Do 5pσ and 5dσ cross in OLi¹⁰⁺?

An electron in ℝ³ has H = −½Δ − 8/r_A − 3/r_B in atomic units, with A and B fixed R apart. In ξ = (r_A+r_B)/R and η = (r_B−r_A)/R, the level 5pσ has axial angular momentum m = 0, 3 nodes in ξ and one node in η, and 5dσ has m = 0, 2 nodes in ξ and 2 nodes in η (the names are those of the united atom). Are their energies E(R) ever equal?

Bounds are rounded outwards (lower ones down, upper ones up). The column "apart by at least" and the percentage come from the printed bounds.

5pσ starts from charge 11's 5p as −121/50 − 3.098R². 4sσ and 5pσ never cross, so at large R they end at −2 (n = 4 on A) and −32/25 (n = 5 on A), 5pσ with parabolic numbers n₁ = 3, n₂ = 1. There it is about −32/25 − 3/R + 45/(8R²).
5dσ starts from charge 11's 5d as −121/50 − 0.4425R². 3sσ, 4pσ and 5dσ never cross, so at large R they end at −32/9 (n = 3 on A), −2 (n = 4 on A) and −32/25 (n = 5 on A), 5dσ with parabolic numbers n₁ = 2, n₂ = 2. There it is about −32/25 − 3/R.
These series put 5pσ lower at small R and 5dσ lower at large R.

With E = −2p²/R², 2r_Ar_B(H−E) is the sum of X = −∂(ξ²−1)∂ + p²(ξ²−1) − 11Rξ on ξ > 1 and Y = −∂(1−η²)∂ + p²(1−η²) − 5Rη on |η| < 1. 5pσ pairs X's fourth eigenvalue α with Y's second β, and 5dσ the third with the third. As α + β grows with p and vanishes at the level, a level is above a trial energy exactly when its α + β > 0 there. On Laguerre and Legendre series, X and Y are diagonal plus a sum of squares. Dropping the squares beyond a cut gives exact floors under α and β, and zeroing the coefficients beyond it gives ceilings.
At R = 0.3 and p = 0.335, 5pσ has α ≤ −2.35 and β ≤ 2.24, so α + β ≤ −0.11; 5dσ has α ≥ −6.0 and β ≥ 6.1, so α + β ≥ 0.1. So 5pσ < −2(0.335/0.3)² < 5dσ.
At R = 0.5 and p = 0.56, 5pσ has α ≥ −2.44 and β ≥ 2.55, so α + β ≥ 0.11; 5dσ has α ≤ −6.5 and β ≤ 6.3, so α + β ≤ −0.2. So 5dσ < −2(0.56/0.5)² < 5pσ.
Hence they cross between 0.3 and 0.5. At 0.5, cuts at N Laguerre and L Legendre terms give:
N | L | 5dσ | 5pσ | apart by at least | time
5 | 4 | [−3.20, −2.56] | [−3.74, −2.48] | overlap | 5 ms
6 | 4 | [−2.90, −2.56] | [−3.34, −2.48] | overlap | 5 ms
7 | 4 | [−2.67, −2.56] | [−3.03, −2.48] | overlap | 5 ms
8 | 4 | [−2.61, −2.56] | [−2.78, −2.48] | overlap | 5 ms
10 | 4 | [−2.609, −2.564] | [−2.484, −2.480] | 0.08 | 5 ms
10 | 6 | [−2.5664, −2.5662] | [−2.4808, −2.4807] | 0.0854 | 5 ms

Bisecting [0.3, 0.5], with cuts that enclose each level to 1/30 of their difference before rounding:
R | 5pσ | 5dσ | lower | N, L (each the larger of the two levels')
0.4 | [−2.5157, −2.5156] | [−2.5094, −2.5093] | 5pσ | 12, 6
0.45 | [−2.500, −2.499] | [−2.538, −2.536] | 5dσ | 11, 5
0.42 | [−2.5099, −2.5097] | [−2.5198, −2.5197] | 5dσ | 11, 6
0.41 | [−2.5129, −2.5127] | [−2.5145, −2.5144] | 5dσ | 12, 6
0.405 | [−2.5143, −2.5142] | [−2.5119, −2.5118] | 5pσ | 12, 6
0.408 | [−2.513376, −2.513375] | [−2.513417, −2.513416] | 5dσ | 12, 7
0.406 | [−2.5140, −2.5139] | [−2.5124, −2.5123] | 5pσ | 12, 6
0.407 | [−2.51369, −2.51366] | [−2.51291, −2.51289] | 5pσ | 12, 6
A crossing lies in [0.407, 0.408], a range of 0.25%. The product RE falls as R grows, by the virial theorem, so the energy there is between 0.408×(−2.5134)/0.407 ≥ −2.520 and 0.407×(−2.5136)/0.408 ≤ −2.507, using long cuts for 5pσ's floor at 0.408 and its ceiling at 0.407.

There, uncertified, 5pσ has kinetic energy 2.40, ⟨ξ⟩ = 4.32 and ⟨η⟩ = −0.22 in its eigenfunctions of X and Y, and 5dσ has 2.73, 4.96 and −0.10, so the slopes differ by 0.33/0.407 ≈ 0.81. Both have m = 0, yet the non-crossing rule fails, because α is a further conserved quantity: about −2.40 for 5pσ and −6.20 for 5dσ.

Since RE falls, on a stretch [x, y] the difference 5pσ − 5dσ is at least (y × 5pσ's floor at y − x × 5dσ's ceiling at x)/y:
on [0.87, 1], (0.87×2.72 − 1×2.28)/1 ≥ 0.0864;
on [0.771, 0.87], (0.771×2.7 − 0.87×2.33)/0.87 ≥ 0.0627;
on [0.699, 0.771], (0.699×2.67 − 0.771×2.37)/0.771 ≥ 0.0506;
on [0.646, 0.699], (0.646×2.65 − 0.699×2.4)/0.699 ≥ 0.0490;
on [0.606, 0.646], (0.606×2.63 − 0.646×2.42)/0.646 ≥ 0.0471;
on [0.575, 0.606], (0.575×2.61 − 0.606×2.44)/0.606 ≥ 0.0364;
on [0.55, 0.575], (0.55×2.59 − 0.575×2.45)/0.575 ≥ 0.0273;
on [0.5, 0.514], (0.5×2.566 − 0.514×2.476)/0.514 ≥ 0.0201.
With 2 more such stretches, not shown, that excludes a crossing from 0.5 to 1.